Closed-walk bounds for the Kitaev model on a three-coordinated trigonal net, K = (1, 1, 1)

Spins 1/2, with their three Pauli matrices Γ, sit on an infinite three-coordinated trigonal net. Its 3D cell has six sites (A1 to A6), and A6(0,0,−1) is A6 shifted by (0,0,−1) cells. Each cell's nine bonds form three symmetry classes:
class 1, K₁ = 1: A1–A6, A2–A3, A4–A5 (making dimers)
class 2, K₂ = 1: A1–A2, A3–A4, A5–A6(0,0,−1) (making dimers)
class 3, K₃ = 1: A1–A2(−1,−1,−1), A3–A4(1,0,0), A5–A6(0,1,−1) (making dimers)
A site uses a different Γ for each of its bonds in H = Σ K ΓᵢΓⱼ. Bound the ground-state energy per site, e, without assuming a flux sector.

Bounds are rounded outwards (lower ones down, upper ones up). Gaps come from the printed bounds.

Kitaev's mapping turns H into free Majorana fermions with conserved bond signs uᵢⱼ = −uⱼᵢ = ±1. For the best signs, e = −⟨|ε|⟩/2, averaged over the eigenvalues ε of Mᵢⱼ = iKuᵢⱼ. Row sums show |ε| ≤ 3. The moments μₙ = ⟨εⁿ⟩ count closed walks, and odd loops cancel against their reverses. Let w₁, w₂, w₃, w₄, w₅, w₆ be the mean product of iu around these loops, from −1 (π flux) to 1:
w₁: A3–A4–A5–A6(0,1,−1)–A5(0,1,0)–A4(0,1,0)–A3(0,1,0)–A4(1,1,0)–A5(1,1,0)–A6(1,1,−1)–A5(1,0,0)–A4(1,0,0), three dodecagons a cell
w₂: A1–A2–A1(1,1,1)–A2(1,1,1)–A3(1,1,1)–A4(1,1,1)–A3(0,1,1)–A4(0,1,1)–A5(0,1,1)–A6(0,1,0)–A5(0,0,1)–A6, one dodecagon a cell
w₃: A1–A2–A3–A4(1,0,0)–A5(1,0,0)–A6(1,1,−1)–A5(1,1,0)–A4(1,1,0)–A3(0,1,0)–A2(0,1,0)–A1(0,1,0)–A6(0,1,0)–A5(0,0,1)–A6, six 14-site loops a cell
w₄: A1–A6–A5(0,0,1)–A6(0,1,0)–A1(0,1,0)–A2(−1,0,−1)–A3(−1,0,−1)–A4(0,0,−1)–A5(0,0,−1)–A6(0,0,−2)–A5(0,−1,−1)–A4(0,−1,−1)–A3(−1,−1,−1)–A2(−1,−1,−1), three 14-site loops a cell
w₅: A1–A2–A3–A4–A3(−1,0,0)–A2(−1,0,0)–A1(0,1,1)–A2(0,1,1)–A3(0,1,1)–A4(0,1,1)–A5(0,1,1)–A6(0,1,0)–A5(0,0,1)–A6, three 14-site loops a cell
w₆: A1–A2–A3–A4–A5–A6(0,1,−1)–A5(0,1,0)–A4(0,1,0)–A3(0,1,0)–A2(0,1,0)–A1(0,1,0)–A6(0,1,0)–A5(0,0,1)–A6, three 14-site loops a cell
With ΣK² = 3 at A1,
  μ₂ = 3
  μ₄ = 15
  μ₆ = 87
  μ₈ = 543
  μ₁₀ = 3543
  μ₁₂ = 23823 + 12w₁ + 4w₂
  μ₁₄ = 163719 + 336w₁ + 112w₂ + 28w₃ + 14w₄ + 14w₅ + 14w₆
  μ₁₆ = 1143999 + 5760w₁ + 1920w₂ + 896w₃ + 448w₄ + 448w₅ + 448w₆ + 80v
where −1 ≤ v ≤ 1 averages the 15 further loops a cell that 16 steps can trace.

Cauchy–Schwarz gives e ≥ −√μ₂/2 ≥ −0.8661. An even polynomial that touches t = |ε| from above at 1 and 5/2 uses more:
  1475 + 2211t² − 272t⁴ + 16t⁶ − 3430t = (t − 1)²(2t − 5)²(59 + 28t + 4t²) ≥ 0.
Averaging gives 3430⟨|ε|⟩ ≤ 5420 for any flux. So e ≥ −271/343 > −0.7901.

For a trial sector, take u = 1 along each bond as listed, but −1 on A2–A3 and A3(0,1,0)–A4(1,1,0), repeated by (1,2,1), (1,0,0) and (0,0,1). Then w₁ = −1/3, w₂ = −1, w₃ = −1/3, w₄ = 1, w₅ = 1/3 and w₆ = −1/3, and this sector has μ₄ = 15 and μ₆ = 87. Hölder's inequality gives e ≤ −√(μ₂³/μ₄)/2 ≤ −0.6708, and polynomials under |ε| of degree 8, 12, 16, 20 and 32 give −0.7276, −0.7451, −0.7528, −0.7573 and −0.7623. An uncertified band sum is −0.7654.

Any even polynomial above |ε| on [0, 3] bounds e from below once every loop is given its worst flux. A linear program picks one of each degree, and Sturm's theorem checks it. The last two columns describe the uncertified optimum, and like the gap they use the loop relations.
degree | loop types | e ≥ | with loop relations | relative gap to −0.7623 | touches at t | w₁, w₂, w₃, w₄
2 | 0 | −0.8661 | −0.8661 | 14% | 1.7 | –
4 | 0 | −0.8204 | −0.8204 | 7.6% | 1.4, 3.0 | –
6 | 0 | −0.7899 | −0.7899 | 3.6% | 1.0, 2.4 | –
8 | 0 | −0.7829 | −0.7829 | 2.7% | 0.9, 2.3, 3.0 | –
10 | 0 | −0.7753 | −0.7753 | 1.7% | 0.7, 1.9, 2.6 | –
12 | 2 | −0.7734 | −0.7734 | 1.5% | 0.6, 1.8, 2.6, 3.0 | −1, −1
14 | 6 | −0.7717 | −0.7709 | 1.1% | 0.6, 1.5, 2.2, 2.7 | −1, −1, −1, 1
16 | 9 | −0.7711 | −0.7700 | 1.0% | 0.5, 1.4, 2.1, 2.7, 3.0 | −1, −1, −1, 1
18 | 27 | −0.7708 | −0.7689 | 0.87% | 0.5, 1.3, 2.0, 2.5, 2.7 | −0.6, −1, 0.2, 0.2
20 | 62 | −0.7708 | −0.7685 | 0.81% | 0.5, 1.2, 1.9, 2.4, 2.7, 3.0 | −0.55, −0.86, 0.23, 0.23
Loops of types 1 and 3 merge into one of type 4, whose sign is their product. That relation requires −w₁ + w₃ + w₄ ≤ 1. Without the relations, the optimum at degree 14 has w₁ = −1, w₃ = 1 and w₄ = 1, which makes the left side 3.

The best lower bound is the table's entry for degree 20 with loop relations, from a separate polynomial that isn't printed. So −0.7685 ≤ e ≤ −0.7623. The 0.0062 between the bounds is too wide for this energy argument to fix the sign of w₁, w₂ or w₃. Only w₁, w₂ and w₃ were tested in this way.